Free energy of the hard-core lattice gas on the hyperoctagon lattice

The infinite hyperoctagon lattice has sites A, B, C and D in each cell (x,y,z). The bonds are A–B, A–C(1,0,0), A–D(0,0,−1), B–C, B–D, C–D(0,1,0) and their translates, where a bare letter means cell 0. Each site holds n = 0 or 1 particles. The Boltzmann weight has a factor (1 − nᵢnⱼ) for each bond and (3/2)^nᵢ for each site. Z sums these weights on a box of N sites with free boundaries. Bound p = lim (ln Z)/N, which is −βf per site.

Bounds are rounded outwards (lower ones down, upper ones up), and the gaps between them come from the printed numbers.

Label sublattices by x + y + z mod 2, and give the states 0, 1 independent probabilities (1, 0) on A₀, B₁, C₀ and D₀; (2/5, 3/5) on A₁, B₀, C₁ and D₁, which breaks no exclusion. By Gibbs–Bogoliubov, p is at least any state's entropy plus its mean log weight, here 0.3365 + (3/10) ln(3/2), so p ≥ 0.4581.

Order the sites by z, then y, then x, then letter, and write the weight as a product of one factor W per site, which depends on that site and on a few earlier ones, its shield. Summing over the last site turns its W into a number R(shield), and so on backwards, so each site multiplies Z by between min R and max R. Moving a positive factor from some sites in one W to their translates in another leaves p unchanged, and can make R more even. Each site is numbered 0, and its shield 1, 2, … is the first k of its list, but always includes those before the semicolon, with which it interacts.
A: D(0,0,−1); C(0,−1,0), A(−1,0,0), C(1,−1,0), D(1,0,−1), D(1,1,−1), D(0,1,−1), D(−1,0,0), C(2,−1,0), D(−1,1,−1)
B: A; C(0,−1,0), A(−1,0,0), D(0,1,−1), D(−1,0,0), D(−1,1,−1), C(1,−1,0), D(−1,−1,0), C(−1,0,0), D(0,−1,0)
C: B, A(−1,0,0); D(0,1,−1), D(−1,1,−1), C(−1,0,0), D(0,2,−1), D(−1,0,0), D(1,1,−1), A, D(1,2,−1)
D: B, C(0,−1,0); D(−1,0,0), D(−1,−1,0), C(1,−1,0), D(0,−1,0), C, A, D(1,−1,0), D(1,0,−1)
States that break an exclusion within the shield cannot occur, and are left out.

With nothing moved, only the sites that interact with site 0 matter.
A: W = (1 − n₀n₁) · (3/2)^n₀, so R(0) = 1 + 3/2 = 5/2, R(1) = 1.
B: W = (1 − n₀n₁) · (3/2)^n₀, so R(0) = 1 + 3/2 = 5/2, R(1) = 1.
C: W = (1 − n₀n₁)(1 − n₀n₂) · (3/2)^n₀, so R(00) = 1 + 3/2 = 5/2, R(01) = R(10) = R(11) = 1.
D: W = (1 − n₀n₁)(1 − n₀n₂) · (3/2)^n₀, so R(00) = 1 + 3/2 = 5/2, R(01) = R(10) = R(11) = 1.
Hence 1 × 1 × 1 × 1 ≤ e^(4p) ≤ 5/2 × 5/2 × 5/2 × 5/2, and 0.000 ≤ p ≤ 0.917.

At k = 1, move factors from 1 of A to 0 of D; 1 of B to 0 of A; 2 of C to 0 of A; 1 of C to 0 of B; 1 of D to 0 of B and 2 of D to 0 of C.
A: W = (1 − n₀n₁) · (3/2)^n₀ · (8/5)^n₁ · (4/7)^n₀ · (7/10)^n₀, and R = 1 + 3/5 = 8/5 always.
B: W = (1 − n₀n₁) · (3/2)^n₀ · (7/4)^n₁ · (7/10)^n₀ · (5/7)^n₀, and R = 1 + 3/4 = 7/4 always.
C: W = (1 − n₀n₁)(1 − n₀n₂) · (3/2)^n₀ · (10/7)^(n₁ + n₂) · (5/7)^n₀, so R(00) = 1 + 15/14 = 29/14, R(01) = R(10) = 10/7, R(11) = 100/49.
D: W = (1 − n₀n₁)(1 − n₀n₂) · (3/2)^n₀ · (5/8)^n₀ · (7/5)^(n₁ + n₂), so R(00) = 1 + 15/16 = 31/16, R(01) = R(10) = 7/5, R(11) = 49/25.
Hence 8/5 × 7/4 × 10/7 × 7/5 ≤ e^(4p) ≤ 8/5 × 7/4 × 29/14 × 49/25, and 0.430 ≤ p ≤ 0.608.

At k = 2, move factors from 1 of A to 0 of D; 1 of B to 0 of A; 2 of B to 0 of C; 2 of C to 0 of A; 1 of C to 0 of B; 1 of D to 0 of B; 2 of D to 0 of C and 1,2 of D to 0,2 of B.
A: W = (1 − n₀n₁) · (3/2)^n₀ · (8/5)^n₁ · (5/9)^n₀ · (8/11)^n₀, so R(00) = R(01) = 1 + 20/33 = 53/33, R(10) = R(11) = 8/5.
B: W = (1 − n₀n₁) · (3/2)^n₀ · (9/5)^n₁ · (13/15)^n₂ · (8/11)^n₀ · (12/23)^(n₀ − n₀n₂), so R(00) = 1 + 144/253 = 397/253, R(01) = 13/15 + 52/55 = 299/165, R(10) = 9/5, R(11) = 39/25.
C: W = (1 − n₀n₁)(1 − n₀n₂) · (3/2)^n₀ · (15/13)^n₀ · (11/8)^(n₁ + n₂) · (12/23)^n₀, so R(00) = 1 + 270/299 = 569/299, R(01) = R(10) = 11/8, R(11) = 121/64.
D: W = (1 − n₀n₁)(1 − n₀n₂) · (3/2)^n₀ · (5/8)^n₀ · (23/12)^(n₁ − n₁n₂ + n₂), so R(00) = 1 + 15/16 = 31/16, R(01) = R(10) = R(11) = 23/12.
Hence 8/5 × 39/25 × 11/8 × 23/12 ≤ e^(4p) ≤ 53/33 × 299/165 × 569/299 × 31/16, and 0.470 ≤ p ≤ 0.594.

Next, arbitrary moved factors are optimized for each side separately, the lower one by a local search. The upper bound is then the Markov entropy decomposition, which replaces the entropy per site by that of a site given its shield. Gaps are relative to Δ ≈ 0.539, the midpoint of the best bounds.
k | shield states | p ≥ | p ≤ | gap/Δ | time
1 | 12 | 0.515 | 0.601 | 16% | 0.09 s
2 | 16 | 0.524 | 0.576 | 9.6% | 0.1 s
3 | 32 | 0.534 | 0.547 | 2.4% | 0.1 s
4 | 64 | 0.5357 | 0.5458 | 1.9% | 0.2 s
6 | 256 | 0.5378 | 0.5415 | 0.69% | 0.3 s
8 | 928 | 0.5385 | 0.5404 | 0.35% | 0.7 s
10 | 3,456 | 0.5388 | 0.5401 | 0.24% | 4 s

The Bethe approximation, 0.5393, is not excluded by the bounds. At k = 6, the upper bound is 0.917 with nothing moved, 0.6005 with one-site factors, 0.5426 with pairs and 0.5415 with triples, as with all factors.

The local distribution that attains the k = 10 upper bound has, uncertified, ⟨nᵢ⟩ = 0.273, against 0.300 in the product state. With the weight (3/2)^(nᵢ) changed to w^(nᵢ), w = 15/11 gives p ≤ 0.5144 and w = 33/20 gives p ≤ 0.5665. As p is convex in ln w, with slope ⟨nᵢ⟩, chords to p ≥ 0.5388 prove 0.256 ≤ ⟨nᵢ⟩ ≤ 0.291, averaged over sites. For the entropy s = p − ⟨nᵢ⟩ ln(3/2) that means 0.420 ≤ s ≤ 0.437, out of ln 2 = 0.693.